Order of two Bloch levels at Γ in a body-centred cubic lattice with space group Ia3̄d

A particle in the infinite continuum has H = −∇² + V, with

V = −4 C₁ − 1.5 C₂ + C₃
C₁ = sin 2x cos y sin z + cyclic
C₂ = cos(2x + 2y) + cos(2x − 2y) + cyclic
C₃ = cos 4x + cos 4y + cos 4z

Lengths are in units of a/2π and energies of (2πħ/a)²/2m, for a cube of side a. Reciprocal vectors G = (h, j, l) have integer entries with h + j + l even, and |G|² = h² + j² + l².

At Bloch vector k = (0, 0, 0), sector A is even under (x, y, z) → (−y + 3π/2, −x + π/2, z + π/2), and odd under (−x, y, z + π) and (x, y + π, −z). Sector B is odd under (−y + 3π/2, −x + π/2, z + π/2), (x + π/2, −z + 3π/2, −y + π/2) and (x, y + π, −z). Bound their lowest levels, E_A and E_B, and Δ = E_B − E_A. “+ cyclic” adds the two images, under x → y → z → x, of all the terms before it in its sum.

Bounds are rounded outwards (lower ones down, upper ones up), and each term in a sum's upper bound is rounded up. Percentages and bounds on Δ come from the printed numbers.

Term by term V ≥ −(4×3 + 1.5×6 + 1×3) = −24, and subdividing the cell proves V ≥ v = −9.01.

Sector A has symmetrized waves of kinetic energy 2, 6, 6, …, of which 13 are needed.

function | kinetic energy t | mean square
f₁ = cos x sin z − sin y cos z | 2 | 1/2
f₂ = cos 2x sin y cos z + cos x cos 2y sin z | 6 | 1/4
f₃ = sin x cos y cos 2z | 6 | 1/8
f₄ = sin 3x cos y + sin x cos 3y | 10 | 1/2
f₅ = cos 3x sin z + sin 3y cos z | 10 | 1/2
f₆ = cos x sin 3z + sin y cos 3z | 10 | 1/2
f₇ = cos 3x cos 2y sin z − cos 2x sin 3y cos z | 14 | 1/4
f₈ = sin 3x cos y cos 2z − sin x cos 3y cos 2z | 14 | 1/4
f₉ = cos 2x sin y cos 3z − cos x cos 2y sin 3z | 14 | 1/4
f₁₀ = cos 4x sin y cos z − cos x cos 4y sin z | 18 | 1/4
f₁₁ = cos 3x sin 3z − sin 3y cos 3z | 18 | 1/2
f₁₂ = cos 5x sin z − sin 5y cos z | 26 | 1/2
f₁₃ = cos x sin 5z − sin y cos 5z | 26 | 1/2

C₁f₁ = −(1/4) f₁ + (1/4) f₂ − (1/2) f₃ + (1/4) f₄ − (1/4) f₆ − (1/4) f₈ − (1/4) f₉
C₂f₁ = −(1/2) f₁ − (1/2) f₅ + (1/2) f₆ + f₇ − f₉ + (1/2) f₁₁
C₃f₁ = (1/2) f₅ − (1/2) f₆ − f₁₀ + (1/2) f₁₂ + (1/2) f₁₃
Vf₁ = 1.75 f₁ − f₂ + 2 f₃ − f₄ + 1.25 f₅ − 0.25 f₆ − 1.5 f₇ + f₈ + 2.5 f₉ − f₁₀ − 0.75 f₁₁ + 0.5 f₁₂ + 0.5 f₁₃

So f₁ has energy θ = 2 + 1.75 = 3.75, and squared couplings (after normalization) w₂ = 1²/2 = 0.5, w₃ = 2²/4 = 1, w₄ = 1² = 1, w₅ = 1.25² = 1.5625, w₆ = 0.25² = 0.0625, w₇ = 1.5²/2 = 1.125, w₈ = 1²/2 = 0.5, w₉ = 2.5²/2 = 3.125, w₁₀ = 1²/2 = 0.5, w₁₁ = 0.75² = 0.5625, w₁₂ = 0.5² = 0.25 and w₁₃ = 0.5² = 0.25. W = V − v is nonnegative with mean 10.76 in f₁, so Cauchy–Schwarz gives W ≥ |Wf₁⟩⟨Wf₁|/⟨f₁, Wf₁⟩ (Aronszajn). This rank-one term lifts the lowest level of −∇² + v from −7.01 to at least E, for any E between that and the next level, −3.01, at which Σ w/(t + v − E) ≤ 10.76²/(E + 7.01) − 10.76. At E = −3.1 the left side is 1.5/0.09 + 2.625/4.09 + 4.75/8.09 + 1.0625/12.09 + 0.5/20.09 ≤ 16.667 + 0.642 + 0.588 + 0.088 + 0.025 = 18.010 and the right is at least 18.85, so E_A ≥ −3.1. V averages 0.5 in f₉, so f₁ + u f₉ has energy (3.75 + 2.5 u + 7.25 u²)/(1 + 0.5 u²), and u = −0.23 gives E_A ≤ 3.47.

Sector B starts at t = 2, 10, 12, …, of which seven are needed.

function | t | mean square
g₁ = sin(x + y) + sin(x − y) + cyclic | 2 | 3
g₂ = sin 3x cos y − cos 3x sin z + cyclic | 10 | 3/2
g₃ = sin 2x sin 2y sin 2z | 12 | 1/8
g₄ = cos 3x cos 2y sin z + sin 3x cos y cos 2z + cyclic | 14 | 3/4
g₅ = cos 4x sin y cos z + cyclic | 18 | 3/8
g₆ = sin(3x + 3y) + sin(3x − 3y) + cyclic | 18 | 3
g₇ = sin 5x cos y + cos 5x sin z + cyclic | 26 | 3/2

C₁g₁ = (1/2) g₁ + (1/2) g₂ + (3/2) g₃ − (1/2) g₄
C₂g₁ = −(1/2) g₁ + g₂ + 2 g₄ + (1/2) g₆
C₃g₁ = −g₂ + 2 g₅ + g₇
Vg₁ = −1.25 g₁ − 4.5 g₂ − 6 g₃ − g₄ + 2 g₅ − 0.75 g₆ + g₇

Here θ = 2 − 1.25 = 0.75, and w₂ = 4.5²/2 = 10.125, w₃ = 6²/24 = 1.5, w₄ = 1²/4 = 0.25, w₅ = 2²/8 = 0.5, w₆ = 0.75² = 0.5625 and w₇ = 1²/2 = 0.5. Now W has mean 7.76, and E = −1.89 lies between −7.01 and 0.99. The sum is 10.125/2.88 + 1.5/4.88 + 0.25/6.88 + 1.0625/10.88 + 0.5/18.88 ≤ 3.516 + 0.308 + 0.037 + 0.098 + 0.027 = 3.986, against 7.76²/5.12 − 7.76 ≥ 4.001, so E_B ≥ −1.89. V averages 0.75 in g₂, so g₁ + u g₂ has energy (0.75 − 4.5 u + 5.375 u²)/(1 + 0.5 u²), and u = 0.41 gives E_B ≤ −0.17.

So far −5.36 ≤ Δ ≤ 2.93, which leaves the order open. Now let P project on a sector's n functions of least kinetic energy, listed above or not. Ritz's upper bound ignores the rest. Schur's lower bound keeps the couplings to them, but lowers V to −9.01 among them. Aronszajn's lowers W = V + 9.01 ≥ 0 to WP(PWP)⁻¹PW, and also bounds the second level, which Temple's inequality needs.

sector | n | Ritz (upper) | Schur | Aronszajn | Temple | (upper − best lower)/splitting | time
A | 1 | 3.75 | −3.28 | −3.10 | no bound | 215% | 4 ms
A | 3 | 3.32 | −0.53 | 0.29 | no bound | 95% | 4 ms
A | 9 | 2.71 | 2.40 | 2.42 | 1.08 | 9.1% | 5 ms
A | 21 | 2.578 | 2.556 | 2.557 | 2.323 | 0.66% | 6 ms
A | 49 | 2.56365 | 2.56305 | 2.56306 | 2.54900 | 0.018% | 10 ms
A | 109 | 2.5631399 | 2.5631376 | 2.5631377 | 2.5630422 | 6.9×10⁻⁵% | 27 ms
B | 1 | 0.75 | −2.55 | −1.89 | −6.36 | 83% | 4 ms
B | 3 | −0.43 | −0.82 | −0.77 | −1.08 | 11% | 4 ms
B | 8 | −0.607 | −0.637 | −0.635 | −0.683 | 0.88% | 4 ms
B | 19 | −0.62969 | −0.62990 | −0.62990 | −0.63086 | 0.0066% | 5 ms
B | 42 | −0.62987130 | −0.62987173 | −0.62987172 | −0.62987564 | 1.3×10⁻⁵% | 8 ms

Hence −3.19301162 ≤ Δ ≤ −3.19300900, and B is lower. Among all the levels at this k (uncertified), E_A is shared by bands 13 and 14 and E_B is band 5.

First-order perturbation theory gives Δ = −3. Second order gives 3.75 − 1.5/4 − 2.625/8 − 4.75/12 − 1.0625/16 − 0.5/24 ≈ 2.56380 for A, which is provably too high, by about 0.021% of |Δ|. For B it gives 0.75 − 10.125/8 − 1.5/10 − 0.25/12 − 1.0625/16 − 0.5/24 ≈ −0.77370, which is provably too low, by about 4.5% of |Δ|.

Against E_A ≈ 2.563, at n = 9 the Ritz value, 2.710, is 0.147 too high and the Schur bound, 2.402, is 0.161 too low. The omitted part of the state has mean kinetic energy 20 and mean potential −0.9 (uncertified), where the bound assumes −9.01. Giving every omitted function the least of their kinetic energies, 18, makes the Schur bound 2.287, which multiplies its error by 1.7. Using the floor −24 instead makes the Schur bound −6.340, which multiplies its error by 55.